Beyond T2 with three-electron density matrices: SiP⁻ at 4 Å, (10e, 8o)

The bond is stretched from 2.00 to 4 Å. H is the Coulomb Hamiltonian of 10 electrons in the 8 natural orbitals of a ¹A₁ CASSCF/def2-SVP solution, with 10 inner orbitals (6 a₁, 2 b₁, 2 b₂) kept full. This finite model is defined by its integrals in double precision, and its lower bounds say nothing about the continuum.

Orbitals (C2v labels; main atomic weights):
1 (a₁): P 3sσ
2 (a₁): Si 3sσ
3 (a₁): σ; P 3p 63%, Si 3p 36%
4 (b₁), 5 (b₂): π; P 3p 52%, Si 3p 47%
6 (b₁), 7 (b₂): π*; Si 3p 52%, P 3p 47%
8 (a₁): σ*; Si 3p 62%, P 3p 35%

The determinant Φ with occupations |22222000⟩ lies at −629.0568 hartree. E is H's lowest singlet eigenvalue, in millihartree (mEh) from there, and −E will be called the correlation energy. How much of the gap that the two-electron conditions leave do the four three-electron conditions close, and which of them matter?

Energy bounds are rounded outwards (lower ones down, upper ones up). The gaps and percentages that follow come from the printed numbers, except the last sentence's shares, which are rounded to add up to 100%.

⟨H⟩ is linear in the one- and two-electron density matrices (the moments), so its minimum under conditions that every state obeys is a lower bound, here certified in interval arithmetic. The minimizing moments are called the optimum. With annihilators a, occupations n = a†a and their total N, ⟨B†B⟩ ≥ 0 for any linear combination B of monomials aa (D), a†a† (Q) or a†a (G). For aaa (T1) or a†aa (T2), the three-electron terms cancel in ⟨B†B + BB†⟩ ≥ 0. The moments are spin-invariant, and obey the sum rules ⟨X(N − 10)⟩ = ⟨XS_z⟩ = 0 for X = 1 or a†a.

Full CI (328 ¹A₁ functions) gives a state Ψ with the leading weights |22222000⟩ 0.170, |22211110⟩ 0.156, |22202200⟩ 0.119, |22220020⟩ 0.119, |22200220⟩ 0.085, |22112101⟩ 0.063. With such a weight, Φ may lie well above the Hartree–Fock determinant, which would make relative gaps look smaller. Ψ proves E ≤ −320.81 and is numerically exact, so a lower bound's gap to that is its own slack. With two-electron moments alone:
conditions | E ≥ | gap | gap over −E | seconds
DQG | −335.22 | 14.41 | 4.5% | 0.2
DQG+T1 | −332.81 | 12.00 | 3.7% | 0.5
DQG+T1+T2 | −327.79 | 6.98 | 2.2% | 2.2

T1 and T2 each ask only that a sum of two squares be positive. With three-electron moments as further unknowns, each square can be held positive alone: ⟨B†B⟩ ≥ 0 for B of type aaa (D3) and a†a†a† (Q3), which add up to T1, and a†aa (E3) and a†a†a (F3), which add up to T2. The sum rules, now also with X = a†a†aa, tie the 120 electron triples to the 45 pairs. The unknowns grow from 352 to 4,488, and the new conditions are matrices of these sizes, by spatial symmetry.
operators | a₁ | a₂ | b₁ | b₂
D3, Q3, spin 1/2 | 52 | 32 | 42 | 42
D3, Q3, spin 3/2 | 12 | 16 | 14 | 14
E3, F3, spin 1/2 | 160 | 96 | 128 | 128
E3, F3, spin 3/2 | 64 | 48 | 56 | 56

Each line below adds some of them to DQG+T1+T2. An eigenvalue is the least value of a condition's mean square over B with coefficients of norm 1, and the last column has those below −10⁻⁵ of the conditions left out, at the optimum found. That optimum is uncertified. Its three-electron moments do not enter ⟨H⟩ and need not be unique, so one violated inequality can sometimes be mended at no cost, even where the whole condition cannot.
added | E ≥ | gap over −E | share of the DQG+T1+T2 gap closed | seconds | eigenvalues
D3 and Q3 | −327.67 | 2.1% | 1.7% | 80 | E3 −0.13, F3 −0.13
E3 | −324.76 | 1.2% | 43% | 95 | D3 −0.00002, Q3 −0.0048, F3 −0.011
F3 | −323.79 | 0.93% | 57% | 85 | D3 −0.0018, Q3 −0.00035, E3 −0.0066
E3 and F3 | −323.48 | 0.83% | 62% | 98 | Q3 −0.00055
all four | −323.38 | 0.80% | 63% | 98 | –

With D3 and Q3, the optimum violates E3, for example on orbitals 3 [σ], 4, 5 [π], 6, 7 [π*] and 8 [σ*]. Take B₁ = a†₆↑a₅↑a₃↑, B₂ = a†₄↑a₈↑a₇↑, B₃ = a†₆↓a₈↑a₅↓ and B₄ = a†₄↓a₈↓a₅↑.
rounded mean of | Ψ | optimum
B₁†B₁ = n₃↑n₅↑(1−n₆↑) = n₃↑n₅↑ − n₃↑n₅↑n₆↑ | 0.264 | 0.299
B₂†B₂ = (1−n₄↑)n₇↑n₈↑ | 0.053 | 0.079
B₃†B₃ = n₅↓(1−n₆↓)n₈↑ | 0.075 | 0.061
B₄†B₄ = (1−n₄↓)n₅↑n₈↓ | 0.070 | 0.060
B₁†B₂ = a†₃↑a†₅↑a₆↑a†₄↑a₈↑a₇↑ = a†₃↑a†₄↑a†₅↑a₈↑a₇↑a₆↑ | 0.002 | 0.023
B₁†B₃ = a†₃↑a†₅↑a₆↑a†₆↓a₈↑a₅↓ = a†₃↑a†₅↑a†₆↓a₈↑a₆↑a₅↓ | 0.000 | −0.030
B₁†B₄ = −n₅↑a†₃↑a†₄↓a₈↓a₆↑ | 0.110 | 0.105
B₂†B₃ = −n₈↑a†₆↓a†₇↑a₅↓a₄↑ | 0.051 | 0.050
B₂†B₄ = a†₇↑a†₈↑a₄↑a†₄↓a₈↓a₅↑ = −a†₄↓a†₇↑a†₈↑a₈↓a₅↑a₄↑ | 0.000 | −0.026
B₃†B₄ = a†₅↓a†₈↑a₆↓a†₄↓a₈↓a₅↑ = a†₄↓a†₅↓a†₈↑a₈↓a₆↓a₅↑ | 0.000 | 0.026
For B = B₁ − B₂ + 2B₃ − 2B₄, the last column gives ⟨B†B⟩ = 0.299 + 0.079 + 4×0.061 + 4×0.060 − 2×0.023 − 4×0.030 − 4×0.105 − 4×0.050 − 4×0.026 − 8×0.026 = −0.236, against 0.249 in Ψ. T2 lets this pass, because the optimum's ⟨BB†⟩ is about 1.1, which makes up for it. Imposing this 4×4 block alone gains next to nothing.

With E3, the optimum violates F3, for example on orbitals 2 [Si 3sσ] and 3 [σ]. For B = a†₂↑a†₃↑a₃↓, B†B = (1−n₂↑)(1−n₃↑)n₃↓ = n₃↓ − n₂↑n₃↓ − n₃↑n₃↓ + n₂↑n₃↑n₃↓ has the mean 0.0001 in Ψ, but −0.0008 in that optimum. T2 lets this pass, because the optimum's ⟨BB†⟩ is about 0.11, which makes up for it. Imposing this inequality alone gains next to nothing.

The optima can be compared with Ψ. In this selection, n with no arrow counts both spins, and S is an orbital's spin.
rounded mean of | Ψ | all four | DQG+T1+T2 | DQG
n₁ | 2.000 | 1.999 | 1.999 | 1.998
n₂ | 1.996 | 1.993 | 1.992 | 1.987
n₃ | 1.519 | 1.459 | 1.462 | 1.541
n₄, n₅ | 1.116 | 1.161 | 1.192 | 1.199
n₆, n₇ | 0.884 | 0.841 | 0.812 | 0.807
n₈ | 0.485 | 0.544 | 0.538 | 0.462
a†₆↑a†₆↓a₄↓a₄↑ | −0.347 | −0.331 | −0.334 | −0.303
a†₈↑a†₈↓a₃↓a₃↑ | −0.293 | −0.285 | −0.286 | −0.328
a†₈↑a†₈↓a₂↓a₂↑ | −0.029 | −0.027 | −0.028 | −0.052
S₄·S₅ | −0.096 | −0.082 | −0.098 | −0.133
S₄·S₇ | −0.092 | −0.070 | −0.069 | −0.168

So −323.38 ≤ E ≤ −320.81. The three-electron conditions divide the gap by about 6.98/2.57 = 2.7, for 45 times the run time. What is left is the sum of the certificate's squares in Ψ. In the one found, before rounding, F3 holds 65%, E3 holds 34% and the others 1%.